Seven strictly correlated electrons in a row of four Gaussian dots

On a continuous line, the density ρ is a sum of normalized peaks, with weights 1 for exp(−0.5x²), 2 for exp(−0.5(x − 3)²), 2.1 for exp(−0.5(x − 5)²) and 1.9 for exp(−(x − 7)²). Pairs at distance d repel with w = exp(−d/4). V is the least mean repulsion of any plan, a joint distribution of the seven positions with density ρ.

Bounds on the repulsion are rounded outwards (lower ones down, upper ones up). Gaps come from the printed numbers.

Let N(x) be the mean number to the left of x. For falling, convex w, Seidl's plan is optimal (Colombo, De Pascale and Di Marino): draw t uniformly from (0, 1), and put the electrons where N(x) = t, t + 1, t + 2, t + 3, t + 4, t + 5 and t + 6. It keeps the count in every interval as steady as whole numbers allow. Here the electrons' territories meet at x = 1.32, 2.95, 3.98, 4.99, 6.09 and 7.00.

To bound its energy, cut t into K equal slices. Since w is convex, a pair's mean repulsion in a slice is at least w at its mean distance (Jensen), and at most the chord of w there, drawn across all distances that the positions' ranges allow (w at the least, if they are unbounded). For K = 5, with the chords from unrounded positions:
t | ranges of the positions | mean positions | repulsion ≥ | ≤
0 to 0.2 | −∞ to −0.84, 1.32 to 1.81, 2.95 to 3.16, 3.98 to 4.19, 4.99 to 5.20, 6.09 to 6.30, 7.00 to 7.17 | −1.400, 1.576, 3.058, 4.085, 5.095, 6.197, 7.084 | 9.934 | 10.246
0.2 to 0.4 | −0.84 to −0.26, 1.81 to 2.18, 3.16 to 3.37, 4.19 to 4.39, 5.20 to 5.42, 6.30 to 6.49, 7.17 to 7.36 | −0.533, 2.001, 3.270, 4.285, 5.310, 6.394, 7.263 | 10.323 | 10.347
0.4 to 0.6 | −0.26 to 0.24, 2.18 to 2.47, 3.37 to 3.58, 4.39 to 4.59, 5.42 to 5.65, 6.49 to 6.66, 7.36 to 7.58 | −0.007, 2.326, 3.476, 4.485, 5.532, 6.575, 7.467 | 10.532 | 10.554
0.6 to 0.8 | 0.24 to 0.76, 2.47 to 2.72, 3.58 to 3.78, 4.59 to 4.79, 5.65 to 5.87, 6.66 to 6.83, 7.58 to 7.89 | 0.492, 2.597, 3.680, 4.686, 5.760, 6.747, 7.726 | 10.680 | 10.703
0.8 to 1 | 0.76 to 1.32, 2.72 to 2.95, 3.78 to 3.98, 4.79 to 4.99, 5.87 to 6.09, 6.83 to 7.00, 7.89 to ∞ | 1.038, 2.836, 3.883, 4.888, 5.985, 6.914, 8.230 | 10.695 | 11.008

Averaging over the slices, with the last upper bound standing for V in gap/V:
K | V ≥ | V ≤ | gap/V | time
1 | 10.41 | 12.68 | 22% | 0.02 s
2 | 10.42 | 11.06 | 6.1% | 0.03 s
5 | 10.4328 | 10.5716 | 1.3% | 0.07 s
20 | 10.4355 | 10.4541 | 0.18% | 0.3 s
100 | 10.43597 | 10.43835 | 0.023% | 1 s
500 | 10.43603 | 10.43640 | 0.0035% | 7 s

The dual certificate is the Kantorovich potential u, whose slope at x is the leftward force from the other electrons when one is at x. With u(−∞) = 0, uncertified and from unrounded positions:
x | ρ | N(x) | the others | u′ | u
−2 | 0.054 | 0.023 | 1.4, 3.0, 4.0, 5.0, 6.1, 7.0 | 0.34 | 1.36
−1 | 0.24 | 0.159 | 1.7, 3.1, 4.1, 5.2, 6.3, 7.1 | 0.41 | 1.74
0 | 0.41 | 0.503 | 2.3, 3.5, 4.5, 5.5, 6.6, 7.5 | 0.48 | 2.18
1 | 0.35 | 0.887 | 2.8, 3.9, 4.9, 6.0, 6.9, 8.1 | 0.55 | 2.69
2 | 0.55 | 1.297 | −0.5, 3.3, 4.3, 5.3, 6.4, 7.3 | 0.45 | 3.17
3 | 0.92 | 2.046 | −1.7, 1.4, 4.0, 5.0, 6.1, 7.0 | 0.30 | 3.62
4 | 0.99 | 3.016 | −2.1, 1.4, 3.0, 5.0, 6.1, 7.0 | 0.08 | 3.87
5 | 0.97 | 4.009 | −2.4, 1.3, 3.0, 4.0, 6.1, 7.0 | −0.14 | 3.91
6 | 0.91 | 4.914 | 1.1, 2.9, 3.9, 4.9, 6.9, 8.2 | −0.18 | 3.74
7 | 1.2 | 6.002 | −2.9, 1.3, 3.0, 4.0, 5.0, 6.1 | −0.64 | 3.36
8 | 0.40 | 6.848 | 0.9, 2.8, 3.8, 4.8, 5.9, 6.9 | −0.65 | 2.70

Moving the peaks, with their shapes fixed (K = 200):
centres | V ≥ | V ≤
0, 1.5, 2.5, 3.5 | 13.5630 | 13.5646
0, 2.25, 3.75, 5.25 | 11.9160 | 11.9173
0, 4.5, 7.5, 10.5 | 8.09274 | 8.09355
0, 6, 10, 14 | 6.44652 | 6.44723